Two-electron density-matrix bounds for quartet MgAl, (5e, 8o)

The bond length is set to 2.51 Å. H is the Coulomb Hamiltonian of 5 electrons in the 8 natural orbitals of a ⁴A₂ CASSCF/cc-pVDZ solution, with 10 inner orbitals (6 a₁, 2 b₁, 2 b₂) kept full. This finite model is defined by its integrals in double precision, and its lower bounds say nothing about the continuum.

Orbitals (C2v labels; main atomic weights; outer means beyond the valence shells):
1 (a₁): σ; Al 3s 70%, Mg 3s 25%
2 (a₁): mixed σ; Mg 3s 53%, Al 3s 25%
3 (b₁), 4 (b₂): π; Al 3p 80%, Mg 3p 19%
5 (a₁): nonbonding σ; Al 3p 61%, Mg 3s 16%
6 (b₁), 7 (b₂): π*; Mg 3p 69%, Al 3p 19%, non-valence 12%
8 (a₁): outer σ

The determinant Φ with occupations |21110000⟩ and unpaired spins up lies at −441.4365 hartree. E is H's lowest quartet eigenvalue, in millihartree (mEh) from there, and −E will be called the correlation energy. How closely does each positivity condition bound E, and what does it forbid?

Energy bounds are rounded outwards (lower ones down, upper ones up). The gaps and percentages that follow come from the printed numbers, and are rounded down where marked ≥.

⟨H⟩ is linear in the one- and two-electron density matrices (the moments), so its minimum under conditions that every state obeys is a lower bound, here certified in interval arithmetic. The minimizing moments are called the optimum. With annihilators a, occupations n = a†a and their total N, ⟨B†B⟩ ≥ 0 for any linear combination B of monomials aa (D), a†a† (Q) or a†a (G). For aaa (T1) or a†aa (T2), the three-electron terms cancel in ⟨B†B + BB†⟩ ≥ 0. With S_z = S = 3/2, the sum rules are ⟨X(N↑ − 4)⟩ = ⟨X(N↓ − 1)⟩ = ⟨XS₊⟩ = 0 for X = 1 or a†a. They fix 6 ↑↑, 4 ↑↓ and 0 ↓↓ electron pairs, and 6, 28 and 21 hole pairs. The 876 distinct moments fill blocks of these sizes.
operators | A₁ | A₂ | B₁ | B₂
D, Q, ΔS_z = 0 | 24 | 8 | 16 | 16
D, Q, ΔS_z = ±1 | 8 | 4 | 8 | 8
G, ΔS_z = 0 | 48 | 16 | 32 | 32
G, ΔS_z = ±1 | 24 | 8 | 16 | 16
T1, ΔS_z = ±1/2 | 64 | 48 | 56 | 56
T1, ΔS_z = ±3/2 | 12 | 16 | 14 | 14
T2, ΔS_z = ±1/2 | 224 | 144 | 184 | 184
T2, ΔS_z = ±3/2 | 64 | 48 | 56 | 56

H couples Φ by V = 55 mEh to a function with occupations |11111000⟩ that lies Δ = 302 above it, so those two alone reach about Δ/2 − √(V² + Δ²/4) = −9.7. Full CI (144 ⁴A₂ functions) gives a state Ψ with the leading weights |21110000⟩ 0.907, |11111000⟩ 0.015, |12010100⟩ 0.012, |12100010⟩ 0.012, |01112000⟩ 0.010, |10210100⟩ 0.0057 and occupations 1.905, 1.000, 0.980, 0.980, 0.055, 0.034, 0.034, 0.011. Ψ proves E ≤ −48.6351 and is numerically exact, so a lower bound's gap to that is its own slack. Among cheaper upper bounds, CISD (59 functions) gives −46.4, CISDT (116 functions) gives −48.30 and CISDTQ (142 functions) gives −48.6336, with excitations counted by orbital occupations.

In the ladder, Pauli caps each spin orbital at one electron. An eigenvalue is the least value of a condition's mean square over B with coefficients of norm 1, and the last column has those below −10⁻⁵ of the next two conditions, at each optimum.
conditions | E ≥ | gap | gap over −E | seconds | eigenvalues
D | −685 | 636.3649 | 1308% | 0.8 | Q −1.4, G −4.6
D+Pauli | −351 | 302.3649 | 622% | 0.9 | Q −0.52, G −2.0
DQ | −165.7 | 117.0649 | 241% | 1.0 | G −0.66, T1 −0.31
DG | −51.79 | 3.1549 | 6.5% | 1.5 | Q −0.010, T1 −0.014
DQG | −51.61 | 2.9749 | 6.1% | 1.7 | T1 −0.0075, T2 −0.011
DQG+T1 | −50.331 | 1.6959 | 3.5% | 2.1 | T2 −0.0041
DQG+T2 | −48.6912 | 0.0561 | 0.12% | 12 | –
DQG+T1+T2 | −48.6911 | 0.0560 | 0.12% | 16 | –

D alone lets orbital 1 [σ] hold 2.30 electrons, and Pauli closes 52% of the D gap.

The D+Pauli optimum violates Q, for example on orbitals 2 [mixed σ] and 4 [π]. For B = a†₂↑a†₄↑, B†B = (1−n₂↑)(1−n₄↑) = 1 − n₂↑ − n₄↑ + n₂↑n₄↑ has the mean 0.007 in Ψ, but −0.450 in that optimum. In all, Q closes 61% of the D+Pauli gap. Imposing this inequality alone gives E ≥ −349, or 1.1% of the gain from Q. All of Q on these 2 orbitals gives E ≥ −349, or 1.1% of that gain.

The DQ optimum violates G, for example on orbital 1 [σ]. For B = a†₁↑a₁↓, B†B = (1−n₁↑)n₁↓ = n₁↓ − n₁↑n₁↓ has the mean 0.003 in Ψ, but −0.072 in that optimum. In all, G closes 97% of the DQ gap. Imposing this inequality alone gives E ≥ −160.6, or 4.5% of the gain from G.

The DG optimum violates Q, for example on orbitals 1 [σ] and 5 [nonbonding σ]. For B = a†₁↑a†₅↑, B†B = (1−n₁↑)(1−n₅↑) = 1 − n₁↑ − n₅↑ + n₁↑n₅↑ has the mean 0.004 in Ψ, but −0.004 in that optimum. In all, Q closes 5.7% of the DG gap. Imposing this inequality alone gives E ≥ −51.76, or 17% of the gain from Q. All of Q on these 2 orbitals gives E ≥ −51.76, or 17% of that gain.

The DQG optimum violates T1, for example on orbitals 3, 4 [π], 6, 7 [π*] and 8 [outer σ]. Take B₁ = a₈↑a₇↑a₆↑ and B₂ = a₈↑a₄↑a₃↑ (braces are anticommutators).
rounded mean of | Ψ | DQG
{B₁†, B₁} = n₆↑n₇↑n₈↑ + (1−n₆↑)(1−n₇↑)(1−n₈↑) = 1 − n₆↑ − n₇↑ − n₈↑ + n₆↑n₇↑ + n₆↑n₈↑ + n₇↑n₈↑ | 0.9355 | 0.9397
{B₂†, B₂} = n₃↑n₄↑n₈↑ + (1−n₃↑)(1−n₄↑)(1−n₈↑) | 0.0088 | 0.0043
{B₁†, B₂} = [n₈↑ + (1−n₈↑)]a†₆↑a†₇↑a₄↑a₃↑ = a†₆↑a†₇↑a₄↑a₃↑ | −0.0657 | −0.0777
In the last column the cross term's size exceeds the Cauchy–Schwarz limit √(0.9397×0.0043) = 0.0636. For B = B₁ + 9B₂, ⟨B†B + BB†⟩ = 0.9397 + 81×0.0043 − 18×0.0777 = −0.1106, against 0.4657 in Ψ. In all, T1 closes 43% of the DQG gap. Imposing this 2×2 block alone gives E ≥ −51.59, or 1.6% of the gain from T1. All of T1 on these 5 orbitals gives E ≥ −51.59, or 1.6% of that gain.

The DQG optimum violates T2, for example on orbitals 3, 4 [π] and 6, 7 [π*]. Take B₁ = a†₄↓a₄↑a₃↓ and B₂ = a†₆↑a₇↑a₄↑.
rounded mean of | Ψ | DQG
{B₁†, B₁} = n₃↓n₄↑(1−n₄↓) + (1−n₃↓)(1−n₄↑)n₄↓ = n₄↓ + n₃↓n₄↑ − n₃↓n₄↓ − n₄↑n₄↓ | 0.0084 | 0.0088
{B₂†, B₂} = n₄↑(1−n₆↑)n₇↑ + (1−n₄↑)n₆↑(1−n₇↑) | 0.0072 | 0.0015
{B₁†, B₂} = −[n₄↑ + (1−n₄↑)]a†₃↓a†₆↑a₇↑a₄↓ = −a†₃↓a†₆↑a₇↑a₄↓ | −0.0058 | −0.0077
In the last column the cross term's size exceeds the Cauchy–Schwarz limit √(0.0088×0.0015) = 0.0036. For B = B₁ + B₂, ⟨B†B + BB†⟩ = 0.0088 + 0.0015 − 2×0.0077 = −0.0051, against 0.0040 in Ψ. In all, T2 closes 98% of the DQG gap. Imposing this 2×2 block alone gives E ≥ −51.59, or 0.7% of the gain from T2. All of T2 on these 4 orbitals gives E ≥ −51.31, or 10% of that gain.

The DQG+T1 optimum violates T2, for example on orbitals 1 [σ], 4 [π], 7 [π*] and 8 [outer σ]. Take B₁ = a†₁↓a₈↑a₇↑ and B₂ = a†₄↓a₇↑a₄↑.
rounded mean of | Ψ | DQG+T1
{B₁†, B₁} = (1−n₁↓)n₇↑n₈↑ + n₁↓(1−n₇↑)(1−n₈↑) = n₁↓ − n₁↓n₇↑ − n₁↓n₈↑ + n₇↑n₈↑ | 0.91338 | 0.90895
{B₂†, B₂} = n₄↑(1−n₄↓)n₇↑ + (1−n₄↑)n₄↓(1−n₇↑) | 0.00274 | 0.00098
{B₁†, B₂} = [n₇↑ + (1−n₇↑)]a†₄↓a†₈↑a₄↑a₁↓ = a†₄↓a†₈↑a₄↑a₁↓ | −0.03194 | −0.03322
In the last column the cross term's size exceeds the Cauchy–Schwarz limit √(0.90895×0.00098) = 0.02985. For B = B₁ + 22B₂, ⟨B†B + BB†⟩ = 0.90895 + 484×0.00098 − 44×0.03322 = −0.07841, against 0.83418 in Ψ. In all, T2 closes 97% of the DQG+T1 gap. Imposing this 2×2 block alone gains next to nothing. All of T2 on these 4 orbitals gives E ≥ −50.326, or 0.3% of the gain from T2.

The optima's moments, here and above, are uncertified. In this selection, n with no arrow counts both spins, and S is an orbital's spin.
rounded mean of | Ψ | DQG+T1+T2 | DQG+T1 | DQG | DQ
n₁ | 1.905 | 1.904 | 1.897 | 1.892 | 1.635
n₂ | 1.000 | 1.000 | 1.002 | 1.005 | 1.003
n₃, n₄ | 0.980 | 0.980 | 0.971 | 0.971 | 0.814
n₅ | 0.055 | 0.056 | 0.071 | 0.071 | 0.311
n₆, n₇ | 0.034 | 0.035 | 0.037 | 0.037 | 0.166
n₈ | 0.011 | 0.011 | 0.013 | 0.015 | 0.091
a†₅↑a†₅↓a₁↓a₁↑ | −0.097 | −0.097 | −0.099 | −0.097 | −0.164
a†₆↑a†₆↓a₁↓a₁↑ | −0.035 | −0.035 | −0.036 | −0.037 | −0.013
a†₈↑a†₈↓a₁↓a₁↑ | −0.025 | −0.025 | −0.030 | −0.032 | −0.030
S₃·S₄ | 0.236 | 0.236 | 0.232 | 0.230 | 0.190
S₂·S₃ | 0.227 | 0.227 | 0.224 | 0.225 | 0.141

So −48.6911 ≤ E ≤ −48.6351. CISD provably holds at least 46.4/51.61 ≥ 89.9% of the correlation energy by DQG, and 46.4/48.6911 ≥ 95.2% by DQG+T1+T2.